Is there a complete gap above band 4 of a rectangular lattice with plane group p2gg?

An atom in the infinite continuum has H = −∇² + V with

V = 6 sin x sin 2y + 4 sin 2x sin y.

The coordinates are the phases bᵢ·r of the cell's reciprocal basis, so ∇² = ∂x² + 0.5∂y², with energies in units of ħ²b₁²/2m. Reciprocal vectors G = (h, j) have integer entries, and |G|² = h² + 0.5j². Bound Δ = min E₅(k) − max E₄(k), over the whole Brillouin zone of the primitive cell.

Bounds are rounded outwards (lower ones down, upper ones up), and squared distances are rounded up. Percentages and bounds on Δ come from the printed numbers, unless marked “before rounding” or “by slope”.

Term by term V ≥ −(6×1 + 4×1) = −10, and subdividing the cell proves V ≥ v = −7.78. Treated as separate oscillators (uncertified), the wells give Δ ≈ 4.5.

well at (in units of π) | per primitive cell | V | curvatures κ | quanta √(2κ) | lowest level
(0.67, 0.72) | 4 | −7.78 | 10.2, 17.2 | 4.52, 5.87 | −2.59

Symmetry and time reversal leave 1/4 of the zone, a quadrilateral with corners Γ = (0, 0), Y = (0, 1/2), X = (1/2, 0) and S = (1/2, 1/2), where |k|² ≤ 3/8. Plane waves up to a cutoff give upper bounds. On the rest H(k) ≥ d(G) = (|G| − |k|max)² − 7.78. If every d exceeds 0.2, subtracting Σ V|G⟩⟨G|V/(d − 0.2) over them (Schur) gives a lower matrix, whose levels below 0.2 are lower bounds at every k. Where a coarse search puts the edges, the two matrices give:

G² up to | waves | least d | E₄ at Γ | E₅ at Γ
2 | 11 | (√3 − 0.612)² − 7.78 ≈ −6.5 | ≤ 0.01, no lower bound | ≤ 0.86, no lower bound
5.5 | 27 | (√6 − 0.612)² − 7.78 ≈ −4.4 | ≤ −2.19, no lower bound | ≤ 0.45, no lower bound
11 | 51 | (√12 − 0.612)² − 7.78 ≈ 0.4 | [−23.82, −2.98] | [−5.14, 0.09]
22 | 101 | (√24 − 0.612)² − 7.78 ≈ 10.6 | [−3.0664, −3.0570] | [−0.030, −0.014]
40.5 | 183 | (√41 − 0.612)² − 7.78 ≈ 25.8 | [−3.06093, −3.06086] | [−0.02119, −0.02110]

With 183 waves, the symmetry points and corners show that Δ ≤ −0.02 + 3.07 = 3.05:

k | levels for V = 0 | lower bands, roughly | E₄ | E₅
Γ | 0, 1/2 (×2), 1 (×2) | −3.1, −3.1, −3.1 | [−3.07, −3.06] | [−0.03, −0.02]
Y | 1/8 (×2), 9/8 (×6) | −3.1, −3.1, −3.1 | [−3.08, −3.07] | [0.07, 0.08]
X | 1/4 (×2), 3/4 (×4) | −3.1, −3.1, −3.1 | [−3.09, −3.08] | [0.10, 0.11]
S | 3/8 (×4), 11/8 (×4) | −3.1, −3.1, −3.1 | [−3.09, −3.08] | [0.12, 0.13]

In between, use that H(k) − |k|² is affine in k. Cut the domain into six cells and freeze the four lowest states of each centre. Their top Ritz value is at least E₄ and convex in k, so the corners prove E₄ ≤ −3.01:

corners | top Ritz value there
Γ, Y, (1/4, 1/4) | −3.01, −3.02, −3.03
Γ, (1/4, 0), (1/4, 1/4) | −3.02, −3.05, −3.04
(1/4, 0), X, (1/4, 1/4) | −3.05, −3.04, −3.04
(1/4, 1/4), Y, (1/4, 1/2) | −3.04, −3.03, −3.06
(1/4, 1/4), (1/4, 1/2), S | −3.04, −3.06, −3.04
(1/4, 1/4), X, S | −3.04, −3.03, −3.03

For E₅, cut the domain afresh, and in each cell add to the lower matrix a large multiple of the projector on the centre's four lowest states. That has rank four, so the least eigenvalue μ is still at most E₅. For any point c, μ − |k − c|² is concave in k, so its least value at the corners bounds the whole cell. With rounded entries this gives E₅ ≥ −0.05:

corners | μ there | c | squared distance to c | least difference
Γ, (0, 1/4), (1/4, 1/4) | −0.04, −0.01, 0.01 | (0.06, 0.06) | 0.01, 0.03, 0.06 | −0.05
Γ, (1/4, 0), (1/4, 1/4) | −0.04, 0.00, 0.02 | (0.04, 0.04) | 0.01, 0.05, 0.07 | −0.05
(0, 1/4), Y, (1/4, 1/4) | −0.01, 0.06, 0.01 | (0.08, 0.25) | 0.01, 0.04, 0.03 | −0.02
(1/4, 0), X, (1/4, 1/4) | 0.00, 0.08, 0.02 | (0.25, 0.04) | 0.01, 0.07, 0.03 | −0.01
(1/4, 1/4), Y, S | 0.02, 0.03, 0.08 | (0.2, 0.49) | 0.04, 0.05, 0.10 | −0.02
(1/4, 1/4), X, S | 0.02, 0.07, 0.09 | (0.32, 0.21) | 0.01, 0.06, 0.08 | 0.01

Conversely, E₄ ≥ −3.06093 at Γ and E₅ ≤ −0.02110 there too, so Δ ≤ 3.03983. The slack is the distance to that, as a share of its size. Now bisect the worst cell repeatedly, each half keeping its parent's bound if that is better. Here the corner values and distances aren't rounded. For comparison, the last column uses only that √(E + 7.78) has slope at most 1 in k, with at least as many cells.

cells | max E₄ ≤ | min E₅ ≥ | Δ ≥ | slack | time | Δ ≥, by slope
2 + 2 | −2.92 | −0.12 | 2.80 | 7.9% | 39 ms | −0.41
6 + 6 | −3.018 | −0.040 | 2.978 | 2.0% | 0.2 s | 1.13
24 + 24 | −3.0525 | −0.0213 | 3.0312 | 0.28% | 0.8 s | 2.07
100 + 24 | −3.06073 | −0.02123 | 3.03950 | 0.011% | 1.5 s | 2.58

So 3.03950 ≤ Δ ≤ 3.03983, and the gap is complete. Before rounding, the cutoff's uncertainty in the two levels behind the upper bound makes up 44% of this interval. Discarding the cells whose bounds rule them out puts the minimum within 0.023 of Γ, up to symmetry. The oscillator estimate is about 1.5 times the gap.

The same proof at other depths gives:

V scaled by | max E₄ | min E₅ | Δ
0.25 | [0.41, 0.42] | [0.84, 0.85] | [0.42, 0.44]
0.5 | [−0.62, −0.61] | [0.66, 0.67] | [1.27, 1.29]
0.75 | [−1.79, −1.78] | [0.40, 0.41] | [2.18, 2.20]
1 | [−3.06093, −3.06073] | [−0.02123, −0.02110] | [3.03950, 3.03983]